Bose–Bose mixture on the strained honeycomb lattice at filling 1/2 + 1/2

Each site of the infinite strained honeycomb lattice (zigzag chains, joined by vertical bonds) holds any number of bosons a and b, with n = n_a + n_b. A site has 2 zigzag bonds and 1 vertical bond.
H = −Σ_zigzag K_ij − 2 Σ_vertical K_ij + Σ u_i, with K_ij = a_i†a_j + b_i†b_j + h.c. and u = 8n_a(n_a − 1) + 8n_b(n_b − 1) + 4n_a n_b.
Bound e, the lowest energy per site at mean density ⟨n_a⟩ = 1/2 and ⟨n_b⟩ = 1/2.

Bounds and percentage ranges are rounded outwards (lower ends down, upper ends up). Gaps and other percentages come from the printed numbers.

Anderson's bound writes H as a sum of overlapping cluster Hamiltonians h, each at least its lowest level. Single bonds need no chemical potential here. Each h conserves N = Σ n, so small N can be diagonalized (levels at or near the minimum are rounded down, to certified floors). For the tail of large N, h is bounded by a sum of one-site floors, since ±K_ij ≤ n_i + n_j, and minimizing over the composition gives u ≥ 5n² − 8n. Of the coefficients of n_a and n_b, the lower is used for n.
A zigzag bond has h = −K₁₂ + ¼(u₁ + u₂). On |a, b⟩, |ab, 0⟩ (symmetrized) it is [0, −2; −2, 1]. For N = 0…4 the lowest levels, with their (N_a, N_b), are 0, −1 (1, 0), −1.5616 (1, 1), −0.85 (2, 1), 0.334 (2, 2). For whole n the floor is 1.25n² − 3n ≥ 3n − 7 on each end, so h ≥ 3N − 14, which is at least 1 from N = 5 on.
A vertical bond has 2 times the h of a zigzag bond.
So e ≥ −1.5616 + 1/2 × (−3.1232) ≥ −3.124.

For the star of bonds around a site, let h be 0.58u − 0.36n_a − 0.32n_b at the centre, plus the mean of 0.2u + 0.13n_a + 0.23n_b − K over its 2 zigzag neighbours, plus 0.22u + 0.04n_a + 0.09n_b − K for its vertical neighbour. For N = 0…9 the lowest levels, with their (N_a, N_b), are 0, −1.398 (1, 0), −2.178 (1, 1), −2.378 (2, 1), −2.3949 (2, 2), −2.116 (3, 2), −1.644 (3, 3), −0.668 (4, 3), 0.564 (4, 4), 2.436 (5, 4). For whole n the floor is 2.9n² − 7n ≥ 2n − 6.4 on the centre, 0.5n² − 1.235n ≥ 2n − 5.205 on each of 2 tips and 1.1n² − 2.72n ≥ 2n − 5.04 on one tip, so h ≥ 2N − 21.85, which is at least −1.85 from N = 10 on. The stars add up to H with u replaced by u − 0.19n_a, so e ≥ 0.095 − 2.3949 ≥ −2.300.

Trial states bound e from above. The best Gutzwiller product of one-site states that was found has probabilities P(0), P(1), … ≈ 0.211, 0.587, 0.193, 0.009, <0.001, … with |⟨a⟩| = 0.60 and |⟨b⟩| = 0.60. From its unrounded amplitudes, on-site energy 1.2562 and hopping −2.8946 give e ≤ −1.638. Products of clusters of 2 sites, holding all the vertical bonds, give −1.799.

In the table, a cluster's bonds first have equal weights within a class, each with its share of its ends. Then each u, n_a, n_b and bond gets its own weight. The chemical potential is optimized for every entry. Sectors up to the listed N (lower for a row's smaller clusters) are certified one by one, on symmetric states, which hold the lowest level by Perron–Frobenius. Gaps from the reweighted bounds to −1.799 are relative to T = 2.96, the size of the hopping energy in the cluster product.
clusters | sites | N ≤ | states in the largest sector | e ≥ (equal) | e ≥ (reweighted) | gap | seconds
bonds | 2, 2 | 18 | 50 | −3.124 | −3.124 | 45% | 1
pairs of adjacent bonds of one class + vertical bonds | 3, 2 | 8 | 117 | −2.781 | −2.760 | 32% | 0.5
stars | 4 | 10 | 1640 | −2.308 | −2.300 | 17% | 4

Once averaged over the lattice's symmetries, a state has the same ⟨n⟩, ⟨u⟩ and ⟨K⟩ throughout each class, and reweighting exploits that. The optimum of the equally weighted stars has these uncertified averages:
part | averages | its best share of the class's u or K
α: 1 site of degree 3 | ⟨n⟩ = 1.00, ⟨u⟩ = 1.12 | 0.58
β: 2 sites of degree 1 | ⟨n⟩ = 1.00, ⟨u⟩ = 0.93 | 0.20
γ: 1 site of degree 1 | ⟨n⟩ = 1.01, ⟨u⟩ = 1.02 | 0.22
2 zigzag bonds α–β | ⟨K⟩ = 1.59 | 1.00
1 vertical bond α–γ | ⟨K⟩ = 1.77 | 1.00
After reweighting, ⟨u⟩ = 1.06 on sites, ⟨K⟩ = 1.60 on zigzag bonds and ⟨K⟩ = 1.76 on vertical bonds. Leaving the weights of n or of u unoptimized gives −2.301 or −2.308. With all weights free, also making equivalent sites agree on every P(n) up to n = 4 gives −2.298. At the reweighted optimum (−2.300) the 4-site cluster has N = 4, and P(n) ≈ 0.203, 0.600, 0.192, 0.005, <0.001, … on a site of degree 3, against 0.206, 0.595, 0.192, 0.007, <0.001, … in the cluster product. Thus −2.298 ≤ e ≤ −1.799, and the Gutzwiller bound is too high by 5.4% to 23% of T.

With the hopping scaled by s, using reweighted stars:
s | e ≥ | Gutzwiller e ≤
1/4 | −0.194 | −0.002
1/2 | −0.751 | −0.361
3/4 | −1.487 | −0.950
5/4 | −3.158 | −2.390
3/2 | −4.045 | −3.188
2 | −5.873 | −4.879
As e is concave in s, the true hopping energy at s = 1 is at least (−5.873 + 1.799)/1 = −4.074 and at most (−1.799 + 0.194)/0.75 = −2.14.